Is HCAs linear or bent?

Let ρ be the departure of the H–C–As angle of HCAs from 180°, in radians, and model the bend as motion in a whole plane with radius ρ. In cm⁻¹,

H = −17.9∇² + V, V = 5693ρ² − 604ρ⁴ + 360ρ⁶.

V was fitted to CCSD(T)/def2-TZVPP energies along a relaxed scan to ρ = 0.8 (rms error 2 cm⁻¹), and K = 17.9 comes from the mass-weighted length of that path's inner part; the rounded numbers define H. Its levels E(n, ℓ) have n radial nodes and angular momentum ℓ. Bound γ = 1 − 4[E(0,1) − E(0,0)]/[E(1,0) − E(0,0)], which is −1 for a harmonic linear molecule and +1 for a rigidly bent one. All claims are about this model, not about experiment.

Bounds, including derived ones, are rounded outwards (lower ones down, upper ones up). Slacks come from the printed numbers.

V is lowest at 180°, with harmonic quantum 2√(17.9·5693) = 638.5. Put t = ρ². The uncertainty relation in sector ℓ is ⟨−∇²⟩⟨t⟩ ≥ (ℓ + 1)², so a line under V(t) gives a bound. V exceeds its tangent at t = b by (−604 + 720b + 360t)(t − b)², which is nonnegative only for b ≥ 0.838. For ℓ = 0, b = 0.84 gives −0.56 + 2√(17.9·5440.328), so E(0,0) ≥ 623. For ℓ = 1, b = 0.84 gives −0.56 + 4√(17.9·5440.328), so E(0,1) ≥ 1247. For ℓ = 2, b = 0.84 gives −0.56 + 6√(17.9·5440.328), so E(0,2) ≥ 1871.

From above, the radial function ρ^p exp(−kt) has ⟨tʲ⟩ = (p + 1)…(p + j)/(2k)ʲ and kinetic energy 2Kk(1 + ℓ²/p), or 2Kk at ℓ = 0. For ℓ = 0, p = 0 and k = 8.83 give kinetic energy 316.11400 and ⟨V⟩ = 322.36693 − 3.87334 + 0.39218, so E(0,0) ≤ 634.9998. For ℓ = 1, p = 1 and k = 8.79 give kinetic energy 629.36400 and ⟨V⟩ = 647.66780 − 11.72602 + 1.59022, so E(0,1) ≤ 1266.8961. For ℓ = 2, p = 2 and k = 8.75 give kinetic energy 939.75000 and ⟨V⟩ = 975.94286 − 23.66694 + 4.03032, so E(0,2) ≤ 1896.0563.

Barta's bound, the least local energy Hψ/ψ of a nodeless radial function, can follow the shape of V. The function exp(−8.013t)(1 + 0.503t)^(−1.7) has local energy

(634.956 + 639.32t + 149.888t² + 29.5967t³ + 209.343t⁴ + 91.0832t⁵)/(1 + 0.503t)²,

which dips to 634.9560 at t = 0 and 634.9547 at t = 0.091. The table gives its minimum, checked by Sturm's theorem, and each bound's slack, which is its distance to the opposite bound in the last row of the final table, relative to the zero-point energy 635.0.

ℓ | Barta's function | bound | slack | slack of the tangent | slack from above
0 | exp(−8.013t)(1 + 0.503t)^(−1.7) | 634.954 | 0.0067% | 1.9% | 0.00048%
1 | ρ exp(−8.2034t)(1 + 0.643t)^(−1) | 1266.794 | 0.015% | 3.1% | 0.0011%
2 | ρ² exp(−8.04t)(1 + 0.491t)^(−1.6) | 1895.65 | 0.062% | 3.9% | 0.0015%

E(1,0) has a node, so Barta's bound does not reach it. Write V = −5.78 + 5446.5ρ² + (8 + 360ρ²)(ρ² − 0.85)², and replace the square of R = ρ² − 0.85 by RPR ≤ R², where P projects on N states of the oscillator in front (and likewise for ρR, with ρ times those states), as Bazley and Fox do. That lowers every level and leaves a finite matrix. With Ritz values from above, in N + 2 states:

N | E(0,0) | E(0,1) | E(0,2) | E(1,0) | γ | time
1 | [634.81, 635.00] | [1266.39, 1266.89] | [1895.11, 1896.05] | [1875, 1894] | [−1.039, −1.005] | 10 ms
2 | [634.99665, 634.99675] | [1266.8891, 1266.8894] | [1896.0464, 1896.0467] | [1892.38, 1893.33] | [−1.0102, −1.0086] | 10 ms
3 | [634.99673, 634.99675] | [1266.8893, 1266.8894] | [1896.0465, 1896.0467] | [1893.3287, 1893.3290] | [−1.00867, −1.00866] | 10 ms

So in this model HCAs is close to the linear limit. E(1,0) − E(0,2), which is zero for an oscillator, lies in [−2.7180, −2.7175].

Gaps and ratios use the printed bounds unless stated. Intermediate decimals and uncertified values are each rounded from full precision. The verdict uses the row N = 3.